N-representability conditions along a potential curve: starting from 4 electrons in 5 orbitals of the molecule [BeH][Na]

We compare three geometries.
A. The molecule BeHNa (SMILES [BeH][Na]). Bond lengths in Å: Be–Na 2.41; Be–H 1.35.
B. The molecule BeHNa, with its Be–H bond stretched from 1.35 to 1.85 Å. Bond lengths in Å: Be–Na 2.41.
C. The molecule BeHNa, with its Be–H bond stretched from 1.35 to 3.10 Å. Bond lengths in Å: Be–Na 2.41.

We keep 4 electrons in 5 localized RHF/6-31G orbitals, and freeze the other 12. Filled in the mean field: 1 = σ(Be–Na), 2 = σ(Be–H). Empty: 3 = p(Be), 4 = σ*(Be–Na), 5 = σ*(Be–H).

H = Σ h_pq E_pq + ½ Σ (pq|rs)(E_pq E_rs − δ_qr E_ps), where E_pq = a_p†a_q + b_p†b_q, and a and b annihilate up and down electrons. Our bounds are for this finite model, defined by these rounded integrals, with h_pq = h_qp, (pq|rs) = (qp|rs) = (rs|pq) and all others zero. Repulsion integrals under 10 were replaced by their mean field. All energies are in millihartree. H leaves out the nuclear repulsion and the frozen electrons' energy, which change with the geometry, so only the gaps can be compared between geometries. Each integral is given at A/B/C.
h11 = −1033/−1034/−1024, h22 = −1427/−1227/−949, h33 = −1018/−959/−877, h44 = −701/−655/−586, h55 = −769/−878/−885, h12 = −47/−65/−29, h14 = −189/−159/−114, h15 = −34/−39/−19, h24 = 0/0/10, h25 = 39/5/−8, h45 = −41/−27/−14
(11|11) = 328/338/348, (11|22) = 224/208/171, (11|33) = 297/310/330, (11|44) = 269/263/246, (11|55) = 251/252/269, (22|22) = 559/481/403, (22|33) = 327/280/198, (22|44) = 202/175/135, (22|55) = 507/445/315, (33|33) = 379/379/379, (33|44) = 252/244/229, (33|55) = 333/318/301, (44|44) = 236/224/203, (44|55) = 220/206/191, (55|55) = 497/452/359
(13|13) = 42/49/61, (14|14) = 60/55/44, (15|15) = 18/20/35, (23|23) = 27/17/0, (25|25) = 123/120/102, (34|34) = 17/16/14, (35|35) = 29/26/22
(11|12) = 0/0/−10, (11|14) = 73/73/69, (11|15) = −27/−27/−30, (11|25) = 33/46/61, (11|45) = −11/−13/−14, (22|12) = 0/17/19, (22|14) = 58/43/22, (22|15) = 37/33/24, (22|24) = 0/0/−10, (22|25) = −104/−87/−96, (33|12) = 14/16/0, (33|14) = 85/82/76, (33|15) = 10/10/0, (33|25) = 36/54/66, (44|14) = 55/45/29, (44|15) = −18/−18/−21, (44|25) = 25/32/35, (55|12) = 0/17/19, (55|14) = 67/62/57, (55|15) = 28/27/27, (55|25) = −98/−56/0
(12|15) = 0/10/17, (12|25) = 12/0/0, (13|23) = 20/17/10, (13|34) = 22/23/24, (13|35) = 22/21/16, (14|25) = 15/18/18, (14|45) = −11/−11/−10, (15|25) = −10/0/0, (15|45) = 0/0/10, (23|35) = 25/20/11, (34|35) = 10/0/0

We want one set of conditions that bounds the energy E of the lowest singlet well at all three geometries. Which are needed where? The variational 2-RDM (two-electron reduced density matrix) lower bound, or bootstrap, is a semidefinite program. Its unknowns are the one- and two-body moments (expectation values), and it minimizes ⟨H⟩ under conditions that the true state meets. The moments that it finds, the minimizer, need not be those of any state. They can be taken real, and averaged over spin rotations and the changes of orbitals' signs that leave H unchanged. We start with the sum rules ⟨N⟩ = 4, ⟨E_pq N⟩ = 4⟨E_pq⟩ and ⟨S²⟩ = 0, and with ⟨O†O⟩ ≥ 0 for every O that removes two electrons (the P condition), adds two (Q) or moves one (G). At each step we try further conditions, going on to larger ones, up to a limit, if none gains much. We shortlist them by their results, and from that list keep the cheapest that lowers the largest gap at least three quarters as much as the best.

For orbital 1, say, n1 = E11, m1 = 2 − n1, S1 is its spin, and z1, s1 and d1 project on zero, single and double occupation. Numbers are computed in floating point unless they are called proved. Proved bounds are rounded outwards. Unproved energies and gains can be off by 1 in their last digit, as we round them so that they add up. Working uses the printed numbers, an expectation value given without working uses the unrounded moments, and a 0 may be a small number rounded.

The upper bounds come from trial states. Their main configurations are given as the number of electrons in each orbital, with their weights rounded down.
At A, the lowest singlet eigenvector is at −3162.237, with 22000 96.6%, 02020 1.3%, 20002 0.82%, 02200 0.62%, 11200 0.29%, 20200 0.06%.
At B, the lowest singlet eigenvector is at −2902.176, with 22000 95.3%, 20002 2.0%, 02020 1.0%, 02200 0.89%, 11200 0.26%, 11011 0.10%.
At C, the lowest singlet eigenvector is at −2556.047, with 22000 86.3%, 20002 7.4%, 21001 2.2%, 02200 1.3%, 21010 0.50%, 02020 0.43%.

Step 1. P, Q and G leave gaps of 1.548, 2.071 and 4.884.

We look at A. We show a few of the moments, rounded, in units of 10⁻⁴. We mostly pick ones that differ a lot from the trial state's, or that a test below depends on.
moment | meaning | trial state | minimizer
d3 | p(Be) doubly occupied | 101 | 115
m1m2 | holes in σ(Be–Na) times holes in σ(Be–H) | 50 | 292
m1n5 | holes in σ(Be–Na) times electrons in σ*(Be–H) | 25 | 223
n3n5 | electrons in p(Be) times electrons in σ*(Be–H) | 5 | 209
S1·S3 | spin correlation of σ(Be–Na) and p(Be) | 0 | −12
E51² | a pair from σ(Be–Na) to σ*(Be–H) | −216 | −523
E52² | a pair from σ(Be–H) to σ*(Be–H) | −1823 | −1935
Against the trial state, the minimizer changes the terms of H that move no electrons by +2.31. Among the others, it saves most on moving a pair from σ(Be–H) to σ*(Be–H) (−1.37), then a pair from σ(Be–Na) to σ*(Be–H) (−0.55), then an electron from σ(Be–Na) to σ*(Be–H) (−0.48).
With K = n3 + n4 + n5 electrons excited, ⟨K(K − 1)⟩/⟨K⟩ would be 1 for double excitations alone. It is 1.03 in the trial state and 1.65 in the minimizer, whose excitations come in larger bunches.

To find the numbered tests, we scan thousands of simple inequalities at the minimizer, and pick a few that it breaks, favouring short ones with a large estimated gain. For contrast, we sometimes add one that it meets.

(1) X = m2 − n5, or 2 less the electrons in σ(Be–H) and σ*(Be–H), takes integer values, so X² ≥ X.
⟨X⟩ = ⟨m2 − n5⟩ = 244 − 211 = 33
⟨X²⟩ = ⟨m2 + n5 + 2 z2 + 2 d5 − 2 m2n5⟩ = 244 + 211 + 2(106) + 2(104) − 2(416) = 43
⟨½X(X − 1)⟩ = ½(43) − ½(33) = 5, so it holds. The trial state gives 13.6.

(2) An odd number of electrons in σ(Be–Na) leaves a net spin. With Y = m1 − 1 and T = S1 + 2 S3, Y + 2Tz is odd, so its square is at least 1, and averaging over rotations gives 3Y² + 4T² ≥ 3.
⟨Y²⟩ = ⟨1 − m1 + 2 z1⟩ = 10000 − 512 + 2(224) = 9936
⟨T²⟩ = ⟨¾ s1 + 3 s3 + 4 S1·S3⟩ = ¾(64) + 3(8) + 4(−12) = 24
⟨3Y² + 4T² − 3⟩ = 3(9936) + 4(24) − 30000 = −96, which is impossible. The trial state gives 0.

We look at B.
moment | meaning | trial state | minimizer
m1m2 | holes in σ(Be–Na) times holes in σ(Be–H) | 66 | 462
m1n3 | holes in σ(Be–Na) times electrons in p(Be) | 426 | 576
m1n4 | holes in σ(Be–Na) times electrons in σ*(Be–Na) | 432 | 520
m1n5 | holes in σ(Be–Na) times electrons in σ*(Be–H) | 47 | 362
E52² | a pair from σ(Be–H) to σ*(Be–H) | −2879 | −2967
Against the trial state, the minimizer changes the terms of H that move no electrons by +3.65. Among the others, it saves most on moving a pair from σ(Be–H) to σ*(Be–H) (−1.06), then a pair from σ(Be–Na) to σ*(Be–H) (−0.98), then an electron from σ(Be–Na) to σ*(Be–H) (−0.84).
⟨K(K − 1)⟩/⟨K⟩ is 1.75, against 1.04 in the trial state.

(3) An odd number of electrons in p(Be) and σ*(Be–Na) leaves a net spin. With Y = 2 m1 − n3 − n4 − 1 and T = S3 − S4, Y + 2Tz is odd, so 3Y² + 4T² ≥ 3.
⟨Y²⟩ = ⟨1 + 3 n3 + 3 n4 + 8 z1 + 2 d3 + 2 d4 − 4 m1n3 − 4 m1n4 + 2 n3n4⟩ = 10000 + 3(304) + 3(275) + 8(235) + 2(147) + 2(123) − 4(576) − 4(520) + 2(70) = 9913
⟨T²⟩ = ⟨¾ s3 + ¾ s4 − 2 S3·S4⟩ = ¾(10) + ¾(29) − 2(3) = 23.25
⟨3Y² + 4T² − 3⟩ = 3(9913) + 4(23.25) − 30000 = −168, which is impossible. The trial state gives 181. Mixing in 168/349 ≈ 48% of the trial state would repair it, so alone it can close at most that much of the gap.

We look at C.
moment | meaning | trial state | minimizer
d3 | p(Be) doubly occupied | 181 | 262
m1m2 | holes in σ(Be–Na) times holes in σ(Be–H) | 171 | 860
m2n3 | holes in σ(Be–H) times electrons in p(Be) | 118 | 552
S2·S3 | spin correlation of σ(Be–H) and p(Be) | 0 | −67
E51² | a pair from σ(Be–Na) to σ*(Be–H) | −731 | −1438
Against the trial state, the minimizer changes the terms of H that move no electrons by +8.63. Among the others, it saves most on moving a pair from σ(Be–Na) to σ*(Be–H) (−2.48), then an electron from σ(Be–H) to σ*(Be–H) (−2.36), then an electron from σ(Be–Na) to σ*(Be–Na) (−2.34).
⟨K(K − 1)⟩/⟨K⟩ is 1.39, against 0.96 in the trial state.

(4) W = S2·S3 − S3·S5 vanishes unless p(Be) has an unpaired electron. If only orbital 2 has one too, W ≥ −¾, and if only 5 has, W ≥ −¼. If both have, W is 0 in the quartet and ±½√3 in the doublets. So, rounding down, W ≥ −⅞ s3.
⟨⅞ s3 + S2·S3 − S3·S5⟩ = ⅞(44) + (−67) − 23 = −51.5, which is impossible. The trial state gives 0.

(5) The spin of σ(Be–H) can couple to p(Be) only while that holds one electron, and S2·S3 is −¾ in a singlet and ¼ in a triplet. So S2·S3 ≥ −¾ s3.
⟨¾ s3 + S2·S3⟩ = ¾(44) + (−67) = −34, which is impossible. The trial state gives 0.

Erdahl's T1 condition is ⟨O†O + OO†⟩ ≥ 0 for any sum O of products of three annihilators. The three-body terms cancel. T2 is like T1, but for products of a creator followed by two annihilators. T2′ extends T2 by letting each of its two squares add its own single annihilators, on any of the same orbitals, to O. Braces limit O to some orbitals. Three sets in braces give the orbitals for each of O's three factors. Doublet or quartet limits O to that spin. We can ask that a few orbitals have a positive reduced density matrix, with only the electron numbers and spins that the other orbitals can complete. Its higher moments are new unknowns, shared with any other condition on those orbitals.
A condition's cost is its number of Lagrange multipliers: one for an equation or inequality, and r(r + 1)/2 for each spin block with r rows, which makes 1000 for P, Q and G. Its gain is the rise in the bound when we add it and solve again.
To search for good orbitals for a type of condition, we estimate the gains of many choices at one geometry, solve with up to three of the most promising, and list the best at that geometry. Other candidates may just take the orbitals of a numbered test. In all we solve with 19 conditions, and list 12.
condition | cost | gain at A | gain at B | gain at C | largest gap
(3) alone | 1 | 0.056 | 0.015 | 0.000 | 4.884
(4) alone | 1 | 0.000 | 0.000 | 0.164 | 4.720
quartet T2 on {2,3} | 3 | 0.000 | 0.000 | 0.130 | 4.754
density matrix of {1,3} | 15 | 0.033 | 0.003 | 0.000 | 4.884
(2) for every choice of orbitals | 20 | 0.036 | 0.003 | 0.130 | 4.754
(5) for every choice of orbitals | 20 | 0.036 | 0.003 | 0.130 | 4.754
(3) for every choice of orbitals | 30 | 0.056 | 0.015 | 0.000 | 4.884
T1 on {2,4,5} | 37 | 0.000 | 0.007 | 0.485 | 4.399
T2′ on {2,5}†{2}{5} | 39 | 0.001 | 0.001 | 0.074 | 4.810
doublet T2 on {1,4,5}†{5}{2,5} | 45 | 0.216 | 0.225 | 0.000 | 4.884
quartet T2 on {1,2,5} | 45 | 0.487 | 0.861 | 0.758 | 4.126
quartet T2 on {1,4,5}†{1,5}{2,5} | 45 | 0.473 | 0.880 | 1.515 | 3.369
We keep quartet T2 on {1,4,5}†{1,5}{2,5}, and the gaps become 1.075, 1.191 and 3.369.

Step 2. The largest gap is at C.
moment | meaning | trial state | minimizer
d3 | p(Be) doubly occupied | 181 | 233
m1m2 | holes in σ(Be–Na) times holes in σ(Be–H) | 171 | 714
S2·S3 | spin correlation of σ(Be–H) and p(Be) | 0 | −77
E52 | an electron from σ(Be–H) to σ*(Be–H) | 1363 | 1259
E51² | a pair from σ(Be–Na) to σ*(Be–H) | −731 | −1212
⟨K(K − 1)⟩/⟨K⟩ is 1.29, against 0.96 in the trial state.

(6) W = S2·S3 − S3·S4 vanishes unless p(Be) has an unpaired electron. If only orbital 2 has one too, W ≥ −¾, and if only 4 has, W ≥ −¼. If both have, W is 0 in the quartet and ±½√3 in the doublets. So, rounding down, W ≥ −⅞ s3.
⟨⅞ s3 + S2·S3 − S3·S4⟩ = ⅞(64) + (−77) − 35 = −56, which is impossible. The trial state gives 0.

(7) Let T = S1 + S2 + S3, the spin of σ(Be–Na), σ(Be–H) and p(Be), and X = s2 − s1 − s3. If just 2 is singly occupied, X = 1 and a spin is left over, so T² ≥ ¾. Otherwise X ≤ 0. So T² ≥ ¾X.
⟨T² − ¾X⟩ = ⟨(3/2) s1 + (3/2) s3 + 2 S1·S2 + 2 S1·S3 + 2 S2·S3⟩ = (3/2)(87) + (3/2)(64) + 2(−14) + 2(−13) + 2(−77) = 18.5, so it holds. The trial state gives 97.

(8) The spin of p(Be) can't pair fully with σ(Be–Na) and σ(Be–H) at once. They have spin j ≤ 1, and its product with a spin ½ is at least −(j + 1)/2. So S3·(S1 + S2) ≥ −s3.
⟨s3 + S1·S3 + S2·S3⟩ = 64 + (−13) + (−77) = −26, which is impossible. The trial state gives 0.

We solve with 37 conditions, and list 12. From a long list like this one we also drop some at random, but never the best of all at that geometry.
condition | cost | gain at A | gain at B | gain at C | largest gap
(6) alone | 1 | 0.000 | 0.010 | 0.141 | 3.228
(8) alone | 1 | 0.000 | 0.013 | 0.054 | 3.315
quartet T2 on {2,3} | 3 | 0.000 | 0.002 | 0.130 | 3.239
T2′ on {3}†{1}{3} | 22 | 0.005 | 0.000 | 0.000 | 3.369
(7) for every choice of orbitals | 30 | 0.000 | 0.000 | 0.000 | 3.369
T1 on {1,2,5} | 37 | 0.042 | 0.241 | 0.545 | 2.824
quartet T2 on {2,4,5} | 45 | 0.027 | 0.162 | 0.466 | 2.903
T2′ on {2,3} | 81 | 0.000 | 0.002 | 0.130 | 3.239
T1 on {1,2,4,5} | 220 | 0.277 | 0.409 | 1.203 | 2.166
T2 on {1,4}†{4,5}{1,2,5} | 308 | 0.058 | 0.163 | 0.578 | 2.791
T2′ on {4,5}†{1,4}{2,5} | 336 | 0.041 | 0.231 | 0.462 | 2.907
T1 on {1,2}{3,5}{1,2,3,4,5} | 336 | 0.210 | 0.307 | 0.676 | 2.693
We keep T1 on {1,2,4,5}, and the gaps become 0.798, 0.782 and 2.166.

Step 3. The largest gap is at C.
moment | meaning | trial state | minimizer
d3 | p(Be) doubly occupied | 181 | 238
m1m2 | holes in σ(Be–Na) times holes in σ(Be–H) | 171 | 512
m2n3 | holes in σ(Be–H) times electrons in p(Be) | 118 | 512
S3·S4 | spin correlation of p(Be) and σ*(Be–Na) | 0 | 24
E52 | an electron from σ(Be–H) to σ*(Be–H) | 1363 | 1287
⟨K(K − 1)⟩/⟨K⟩ is 1.17, against 0.96 in the trial state.

(9) The spin of σ*(Be–Na) can couple to p(Be) only while that holds one electron. So S3·S4 ≤ ¼ s3.
⟨¼ s3 − S3·S4⟩ = ¼(46) − 24 = −12.5, which is impossible. The trial state gives 0.

(10) W = 8 S2·S3 + 5 S1·S3 vanishes unless p(Be) has an unpaired electron. If only orbital 2 has one too, W ≥ −6, and if only 1 has, W ≥ −15/4. If both have, W is 13/4 in the quartet and −27/4 or ¼ in the doublets. So W ≥ −(27/4) s3.
⟨(27/4) s3 + 8 S2·S3 + 5 S1·S3⟩ = (27/4)(46) + 8(−59) + 5(−15) = −236.5, which is impossible. The trial state gives 0.

We solve with 20 conditions, and list 10.
condition | cost | gain at A | gain at B | gain at C | largest gap
(10) alone | 1 | 0.000 | 0.025 | 0.173 | 1.993
(9) alone | 1 | 0.000 | 0.010 | 0.029 | 2.137
density matrix of {3,4} | 15 | 0.000 | 0.010 | 0.029 | 2.137
T1 on {1,3,4} | 37 | 0.005 | 0.008 | 0.045 | 2.121
quartet T2 on {2,3,5} | 45 | 0.047 | 0.074 | 0.441 | 1.725
quartet T2 on {1,2,4,5}†{2,5}{4,5} | 78 | 0.114 | 0.152 | 0.654 | 1.512
density matrix of {1,2,3} | 91 | 0.460 | 0.196 | 0.337 | 1.829
T2′ on {3}†{2,3}{3,5} | 97 | 0.013 | 0.025 | 0.382 | 1.784
T2′ on {3}†{3}{1,2,5} | 111 | 0.099 | 0.123 | 0.492 | 1.674
quartet T2 on {1,2,4,5} | 300 | 0.486 | 0.539 | 1.475 | 0.691
We keep quartet T2 on {1,2,4,5}, and the gaps become 0.312, 0.243 and 0.691.

Step 4. The largest gap is at C.
moment | meaning | trial state | minimizer
n3 | electrons in p(Be) | 361 | 423
n3n4 | electrons in p(Be) times electrons in σ*(Be–Na) | 5 | 61
S2·S3 | spin correlation of σ(Be–H) and p(Be) | 0 | −23
E41 | an electron from σ(Be–Na) to σ*(Be–Na) | −558 | −565
E52² | a pair from σ(Be–H) to σ*(Be–H) | −5204 | −5252

We solve with 17 conditions, and list 8.
condition | cost | gain at A | gain at B | gain at C | largest gap
quartet T1 | 55 | 0.000 | 0.000 | 0.000 | 0.691
T1 on {1,2,3,4} | 220 | 0.009 | 0.008 | 0.037 | 0.654
quartet T2 on {1,2,3,4} | 300 | 0.086 | 0.000 | 0.008 | 0.683
T2′ on {2,3}†{1,2,3}{1,2,3} | 321 | 0.114 | 0.000 | 0.000 | 0.691
T2′ on {4,5}†{1,2}{1,2,5} | 321 | 0.004 | 0.043 | 0.142 | 0.549
T2 on {2,4,5}†{1,2,5}{1,2,5} | 423 | 0.004 | 0.007 | 0.135 | 0.556
T2′ on {1,2,5} | 606 | 0.107 | 0.001 | 0.058 | 0.633
T2′ on {2,4,5}†{1,2,5}{1,2,5} | 675 | 0.045 | 0.114 | 0.275 | 0.416
We keep T2′ on {2,4,5}†{1,2,5}{1,2,5}, and the gaps become 0.267, 0.129 and 0.416.

The non-parallelity error, the largest gap less the smallest, has gone from 3.336 to 0.287. For comparison, P, Q and G would leave 0.313, 0.504 and 1.096 with all of T1 at a cost of 875, or 0.006, 0.011 and 0.025 with all of T2′ at a cost of 10455.

For the conditions that we kept, the Lagrange multipliers write H as a constant plus terms with nonnegative expectation values (a sum-of-squares certificate, too long to print). Rounding them and the trial states, checking in exact arithmetic and rounding the result outwards proves −3162.504 ≤ E(A) ≤ −3162.236, −2902.306 ≤ E(B) ≤ −2902.176 and −2556.464 ≤ E(C) ≤ −2556.046.
Evaluating the certificate in the trial state shows where the remaining gap at C is, rounded so as to add up: 0.023 in P, 0.164 in Q, 0.129 in G, 0.009 in T1 on {1,2,4,5}, 0.053 in quartet T2 on {1,2,4,5} and 0.038 in T2′ on {2,4,5}†{1,2,5}{1,2,5}. The other condition has under 0.001.